Density-matrix bounds for malonaldehyde enol (C₃H₄O₂) as it twists about C1–O1, (6e, 6o)

The model geometry is planar Cs, with these bond lengths in Å: C1–O1 1.31; C1–C2 1.36; C2–C3 1.43; C3–O2 1.23; O1–H1 1.00; C1–H2 1.09; C2–H3 1.07; C3–H4 1.10. Angles: O1–C1–C2 124°, C3–C2–C1 120°, O2–C3–C2 124°, H2–C1–C2 122°, H3–C2–C1 121°, H1–O1–C1 107°, H4–C3–C2 116°. Dihedrals: O1–C1–C2–C3 0°, O2–C3–C2–C1 0°, H1–O1–C1–C2 0°. From there the two halves turn rigidly about C1–O1, until the dihedral H1–O1–C1–C2 is θ = 0°, 30°, 60°, 90°, 120°, 150° and 180°. At each point H is the Coulomb Hamiltonian of 6 electrons in the 6 natural orbitals of a singlet CASSCF/6-31G solution, with 16 inner orbitals kept full. This finite model is defined by its integrals in double precision, and its lower bounds say nothing about the continuum.

Orbitals at 0° (main atomic weights):
1: σ(C1–O1); O1 2p 61%, C1 2p 27%
2: π(C–C, C–O); C2 2p 39%, C3 2p 28%, C1 2p 17%
3: π(C1–C2, C3–O2); O2 2p 51%, C2 2p 19%, C1 2p 18%
4: π*(C3–O2); C3 2p 33%, C1 2p 31%, O2 2p 24%
5: π*(C–C, C–O); C2 2p 36%, C3 2p 26%, C1 2p 25%
6: σ*(C1–O1); C1 2p 36%, O1 2p 27%, C1 2s 19%

E(θ) is H's lowest singlet eigenvalue, in millihartree (mEh) from −265.501 hartree. The correlation energy will mean its depth below the restricted Hartree–Fock solution of H that is reached from Φ, the closed-shell determinant of these orbitals with most weight in that state. How do the lower bounds hold up along this path, and do MP2 or coupled cluster fall below them?

Energy bounds are rounded outwards (lower ones down, upper ones up), and MP2, CCSD and CCSD(T) energies towards E. The bounds' gaps, and the percentages that follow, come from the printed numbers.

⟨H⟩ is linear in the one- and two-electron density matrices (the moments), so its minimum under conditions that every state obeys is a lower bound, here certified in interval arithmetic. The minimizing moments are called the optimum. With annihilators a, occupations n = a†a and their total N, ⟨B†B⟩ ≥ 0 for any linear combination B of monomials aa (D), a†a† (Q) or a†a (G). For aaa (T1) or a†aa (T2), the three-electron terms cancel in ⟨B†B + BB†⟩ ≥ 0. The moments are spin-invariant, and obey the sum rules ⟨X(N − 6)⟩ = ⟨XS_z⟩ = 0 for X = 1 or a†a.

Full CI gives the trial state Ψ, which is numerically exact, so the gaps below are the lower bounds' own slack.
θ | natural occupations | weight of Φ | correlation energy | E ≤
0° | 1.98 1.94 1.90 0.10 0.05 0.02 | 0.92 | 78.5 | −80.628
30° | 1.98 1.94 1.90 0.11 0.06 0.02 | 0.91 | 81.9 | −74.160
60° | 1.98 1.93 1.88 0.12 0.06 0.02 | 0.90 | 87.6 | −64.232
90° | 1.98 1.93 1.88 0.13 0.07 0.02 | 0.90 | 90.8 | −58.331
120° | 1.98 1.93 1.88 0.13 0.07 0.02 | 0.90 | 90.7 | −58.049
150° | 1.98 1.93 1.88 0.13 0.07 0.02 | 0.90 | 88.9 | −60.357
180° | 1.98 1.93 1.88 0.12 0.07 0.02 | 0.90 | 88.0 | −61.520

Lower bounds, with each gap as a share of the correlation energy:
θ | DQ | DQG | DQG+T1 | DQG+T1+T2
0° | −144.6 (81%) | −84.92 (5.5%) | −81.004 (0.48%) | −80.648 (0.025%)
30° | −140.9 (81%) | −78.34 (5.1%) | −74.552 (0.48%) | −74.182 (0.027%)
60° | −135.8 (82%) | −68.19 (4.5%) | −64.643 (0.47%) | −64.256 (0.027%)
90° | −132.6 (82%) | −62.11 (4.2%) | −58.745 (0.46%) | −58.355 (0.026%)
120° | −131.6 (81%) | −61.77 (4.1%) | −58.445 (0.44%) | −58.072 (0.025%)
150° | −131.9 (80%) | −64.12 (4.2%) | −60.726 (0.42%) | −60.378 (0.024%)
180° | −132.1 (80%) | −65.32 (4.3%) | −61.875 (0.40%) | −61.539 (0.022%)
mean seconds | 0.04 | 0.09 | 0.2 | 1.1

Next is the DQG optimum, uncertified. An eigenvalue is the least value of a condition's mean square over B with coefficients of norm 1 (– if above −10⁻⁵).
θ | DQG gap | largest difference from Ψ's occupations | T1 eigenvalue | T2 eigenvalue | gap closed by T1
0° | 4.292 | 0.0056 | −0.0079 | −0.012 | 91%
30° | 4.18 | 0.0055 | −0.0080 | −0.012 | 91%
60° | 3.958 | 0.0051 | −0.0080 | −0.012 | 90%
90° | 3.779 | 0.0047 | −0.0078 | −0.012 | 89%
120° | 3.721 | 0.0047 | −0.0079 | −0.012 | 89%
150° | 3.763 | 0.0049 | −0.0082 | −0.012 | 90%
180° | 3.80 | 0.0050 | −0.0083 | −0.012 | 91%

At 0°, where the DQG gap is largest in mEh, Ψ has the leading weights |222000⟩ 0.918, |211110⟩ 0.027, |220200⟩ 0.026 (digits are occupations of that point's natural orbitals, in order). The DQG optimum violates T1, for example on orbitals 2 [π(C–C, C–O)], 3 [π(C1–C2, C3–O2)] and 5 [π*(C–C, C–O)]. Take B₁ = a₅↑a₃↑a₂↓ and B₂ = a₅↓a₃↑a₂↑ (braces are anticommutators).
rounded mean of | Ψ | DQG
{B₁†, B₁} = n₂↓n₃↑n₅↑ + (1−n₂↓)(1−n₃↑)(1−n₅↑) = 1 − n₂↓ − n₃↑ − n₅↑ + n₂↓n₃↑ + n₂↓n₅↑ + n₃↑n₅↑ | 0.010 | 0.003
{B₂†, B₂} = n₂↑n₃↑n₅↓ + (1−n₂↑)(1−n₃↑)(1−n₅↓) | 0.001 | 0.000
{B₁†, B₂} = [n₃↑ + (1−n₃↑)]a†₂↓a†₅↑a₅↓a₂↑ = a†₂↓a†₅↑a₅↓a₂↑ | 0.003 | 0.006
In the last column B₂ has a mean square of about zero, which by Cauchy–Schwarz leaves no room for such a cross term. For B = B₁ − B₂, ⟨B†B + BB†⟩ = 0.003 + 0.000 − 2×0.006 = −0.009, against 0.005 in Ψ. Alone, this 2×2 block gives E ≥ −84.23, closing 16% of the gap.

That optimum also violates T2, for example on orbitals 2 [π(C–C, C–O)], 3 [π(C1–C2, C3–O2)] and 5 [π*(C–C, C–O)]. Take B₁ = a†₅↓a₅↑a₃↑ and B₂ = a†₂↓a₃↑a₂↑.
rounded mean of | Ψ | DQG
{B₁†, B₁} = n₃↑n₅↑(1−n₅↓) + (1−n₃↑)(1−n₅↑)n₅↓ = n₅↓ + n₃↑n₅↑ − n₃↑n₅↓ − n₅↑n₅↓ | 0.010 | 0.002
{B₂†, B₂} = n₂↑(1−n₂↓)n₃↑ + (1−n₂↑)n₂↓(1−n₃↑) | 0.001 | 0.000
{B₁†, B₂} = −[n₃↑ + (1−n₃↑)]a†₂↓a†₅↑a₅↓a₂↑ = −a†₂↓a†₅↑a₅↓a₂↑ | −0.003 | −0.006
In the last column B₂ has a mean square of about zero, which by Cauchy–Schwarz leaves no room for such a cross term. For B = B₁ + B₂, ⟨B†B + BB†⟩ = 0.002 + 0.000 − 2×0.006 = −0.010, against 0.005 in Ψ. Alone, this 2×2 block gives E ≥ −84.34, closing 14% of the gap.

At 120°, Ψ has the leading weights |222000⟩ 0.896, |211110⟩ 0.038, |220200⟩ 0.034. The DQG optimum violates T1, for example on orbitals 2 [π(C–C, C–O)], 3 [π(C1–C2, C3–O2)] and 5 [π*(C–C, C–O)]. Take B₁ = a₅↑a₃↑a₂↓ and B₂ = a₅↓a₃↑a₂↑.
rounded mean of | Ψ | DQG
{B₁†, B₁} = n₂↓n₃↑n₅↑ + (1−n₂↓)(1−n₃↑)(1−n₅↑) = 1 − n₂↓ − n₃↑ − n₅↑ + n₂↓n₃↑ + n₂↓n₅↑ + n₃↑n₅↑ | 0.014 | 0.005
{B₂†, B₂} = n₂↑n₃↑n₅↓ + (1−n₂↑)(1−n₃↑)(1−n₅↓) | 0.001 | 0.000
{B₁†, B₂} = [n₃↑ + (1−n₃↑)]a†₂↓a†₅↑a₅↓a₂↑ = a†₂↓a†₅↑a₅↓a₂↑ | 0.004 | 0.007
For B = B₁ − B₂, the last column gives ⟨B†B + BB†⟩ = 0.005 + 0.000 − 2×0.007 = −0.009, against 0.007 in Ψ. Alone, this 2×2 block gives E ≥ −61.24, closing 14% of the gap.

At 180°, Ψ has the leading weights |222000⟩ 0.900, |211110⟩ 0.035, |220200⟩ 0.033. The DQG optimum violates T1, for example on orbitals 2 [π(C–C, C–O)], 3 [π(C1–C2, C3–O2)] and 5 [π*(C–C, C–O)]. Take B₁ = a₅↑a₃↑a₂↓ and B₂ = a₅↓a₃↑a₂↑.
rounded mean of | Ψ | DQG
{B₁†, B₁} = n₂↓n₃↑n₅↑ + (1−n₂↓)(1−n₃↑)(1−n₅↑) = 1 − n₂↓ − n₃↑ − n₅↑ + n₂↓n₃↑ + n₂↓n₅↑ + n₃↑n₅↑ | 0.013 | 0.004
{B₂†, B₂} = n₂↑n₃↑n₅↓ + (1−n₂↑)(1−n₃↑)(1−n₅↓) | 0.001 | 0.000
{B₁†, B₂} = [n₃↑ + (1−n₃↑)]a†₂↓a†₅↑a₅↓a₂↑ = a†₂↓a†₅↑a₅↓a₂↑ | 0.004 | 0.007
For B = B₁ − B₂, the last column gives ⟨B†B + BB†⟩ = 0.004 + 0.000 − 2×0.007 = −0.010, against 0.006 in Ψ. Alone, this 2×2 block, the better of two tried, gives E ≥ −64.70, closing 16% of the gap.

MP2, CCSD (iterated from the CISD amplitudes) and CCSD(T) are floating-point values for the same H, on the restricted Hartree–Fock solution that Φ relaxes to.
θ | HOMO–LUMO gap (hartree) | MP2 | CCSD | CCSD(T)
0° | 0.54 | −49.5 | −80.19 | −80.504
30° | 0.53 | −41.1 | −73.73 | −74.044
60° | 0.52 | −28.0 | −63.80 | −64.130
90° | 0.52 | −20.4 | −57.90 | −58.238
120° | 0.52 | −20.1 | −57.63 | −57.957
150° | 0.52 | −23.2 | −59.95 | −60.261
180° | 0.52 | −24.8 | −61.11 | −61.422
All the values shown lie above the upper bounds, and so above E.

One point's lower bound and another's upper bound enclose E(120°) − E(0°), which the trial energies put at 22.579.
conditions | at least | at most | width over that
DQG | −61.77 − (−80.628) = 18.858 | −58.049 − (−84.92) = 26.871 | 35%
DQG+T1 | −58.445 − (−80.628) = 22.183 | −58.049 − (−81.004) = 22.955 | 3.4%
DQG+T1+T2 | −58.072 − (−80.628) = 22.556 | −58.049 − (−80.648) = 22.599 | 0.19%
DQG proves that 0° is the lowest of these points in this orbital space, whereas DQ cannot rule out 30°, 60°, 90°, 120°, 150° or 180°.